Temple's bound with a proved gap for an 11-site piece of the triangular lattice in the Hubbard model

The sites, with one orbital each, lie on a triangular grid:

 1   2
   3   4   5
         6   7   8   9
              10  11

The 17 nearest-neighbour bonds are 1–2–…–9, 10–11, 1–3, 2–4, 4–6, 5–7, 7–10, 8–10, 8–11 and 9–11. The Hamiltonian is H = −t Σ hᵢⱼ + U Σ nᵢ↑nᵢ↓, where hᵢⱼ = Σσ (c†ᵢσ cⱼσ + h.c.) hops along a bond. Here t = 1 and U = 3, so energies are in units of t.

With six electrons and total spin 1, this finite lattice model has 13,068 multiplets, with energies E₀ ≤ E₁ ≤ …. We bound E₀ from both sides, using only products of the Hamiltonian with vectors.

Bounds are rounded outwards: lower ones (including Temple's ρ) down, and upper ones (the mean energies) up. Differences and percentages come from the printed numbers.

Temple's inequality says that a state with mean energy m and variance σ² gives E₀ ≥ m − σ²/(ρ − m), provided that m < ρ ≤ E₁. It follows from ⟨(H − E₀)(H − ρ)⟩ ≥ 0. A Ritz value for E₁ is an upper bound, so it can't serve as ρ. But the repulsion is positive, so no level Eⱼ falls as U grows, and at U = 0 all are known. The one-electron levels are −3.2571, −2.7527, −1.8701, −0.4243, 0.2872, 0.7541, 1 (twice), 1.5002, 1.6019 and 2.1608. Listing their occupations from the lowest up, the free triplets begin:

level | occupations | energy
E₀ | 2211 | −14.3140
E₁ | 22101 | −13.6025
E₂ | 2121 | −13.4314
E₃ | 221001 | −13.1356
E₄ | 1221 | −12.9270
E₅–E₆ | 2210001, 22100001 | −12.8897
E₇ | 21201 | −12.7199
E₈ | 221000001 | −12.3895
E₉ | 2210000001 | −12.2878
E₁₀ | 212001 | −12.2530
E₁₁ | 12201 | −12.2155
E₁₂ | 22011 | −12.1567
E₁₃–E₁₄ | 2120001, 21200001 | −12.0071
E₁₅ | 2112 | −11.9856
E₁₆ | 122001 | −11.7486
E₁₇ | 22100000001 | −11.7289
E₁₈ | 220101 | −11.6898
E₁₉ | 212000001 | −11.5069

The free E₁ gives ρ = −13.603, but at U = 3 the best trial state has m = −12.661947, which is above it. So start from E₁₉ ≥ −11.507 and raise U in steps, with the start and the steps planned from the numerical low spectrum up to the final U. Eⱼ ≥ x means that at most j levels lie below x, so finding i of them in a window under x leaves at most j − i below the window, there and at all larger U. Residuals verify each value to 10⁻⁴ (0.9 s in all, without the planning).

U | known | eigenvalues found below that | conclusion
0.2 | E₁₉ ≥ −11.507 | −11.5441, −11.5755, −11.6077 | E₁₆ ≥ −11.608
0.45 | E₁₆ ≥ −11.608 | −11.6436, −11.6461, −11.6933, −11.8449, −11.8933, −11.9306, −11.9876, −12.06491 | E₈ ≥ −12.066
1 | E₈ ≥ −12.066 | −12.0751 | E₇ ≥ −12.076
1.25 | E₇ ≥ −12.076 | −12.0833, −12.1363, −12.1650 | E₄ ≥ −12.166
1.55 | E₄ ≥ −12.166 | −12.1691 | E₃ ≥ −12.170
2.1 | E₃ ≥ −12.170 | −12.1910 | E₂ ≥ −12.192
2.5 | E₂ ≥ −12.192 | −12.2034 | E₁ ≥ −12.204

So ρ = −12.204 is valid at U = 3, whereas such a chain from E₁₃ or E₁₆ is estimated to end near −12.55 or −12.47. The trial states are Lanczos vectors grown from the free ground triplet, which has Σ⟨nᵢ↑nᵢ↓⟩ = 0.03147 + 2×0.06185 + 0.10566 + 2×0.04549 + 0.09044 + 0.08701 + 0.05095 + 0.07758 + 0.06447 = 0.72226, and so m ≈ −14.3140 + 3×0.72226. The tridiagonal matrix begins with −12.15, −3.99, 0.21, −0.93, −2.35 on its diagonal and 2.01, 2.73, 5.43, 4.99 beside it. Lehmann's bound is Temple's for the vector of the same Krylov space that makes it highest. Widths are shares of the 0.515 that m gains in all.

Lanczos steps | m ≥ E₀ | σ² | ρ − m | Temple | width | Lehmann | width
0 | −12.147 | 4.04 | −0.057 | no bound | – | no bound | –
1 | −12.615 | 0.384 | 0.411 | −13.55 | 182% | −13.48 | 168%
2 | −12.646 | 0.0773 | 0.442 | −12.83 | 36% | −12.79 | 28%
3 | −12.655 | 0.0222 | 0.451 | −12.705 | 9.7% | −12.692 | 7.2%
4 | −12.658 | 0.0148 | 0.454 | −12.691 | 6.4% | −12.675 | 3.3%
6 | −12.6608 | 0.00384 | 0.4568 | −12.6693 | 1.7% | −12.6645 | 0.72%
8 | −12.6615 | 0.00134 | 0.4575 | −12.6645 | 0.58% | −12.6626 | 0.21%
10 | −12.66181 | 0.000524 | 0.45781 | −12.6630 | 0.23% | −12.66215 | 0.066%
12 | −12.66191 | 0.000142 | 0.45791 | −12.66223 | 0.062% | −12.66202 | 0.021%
15 | −12.661942 | 0.000022 | 0.457942 | −12.661991 | 0.0095% | −12.661960 | 0.0035%
20 | −12.661947 | 0.00000050 | 0.457947 | −12.661949 | 0.00039% | −12.661949 | 0.00039%

Taking E₀ ≈ −12.661947, after two steps the upper bound is off by 0.016 and Temple's by 0.17. The inequality allows the admixed states to sit at ρ, 0.458 above E₀, while their typical excitation energy σ²/(m − E₀) is 0.0773/0.016 ≈ 4.8. The numerical E₁ ≈ −12.003 in place of ρ would narrow Temple's last bracket by a factor of 1.44. Temple's result is −12.661949 ≤ E₀ ≤ −12.661947. This triplet is nondegenerate, with the next at least 0.457947 higher.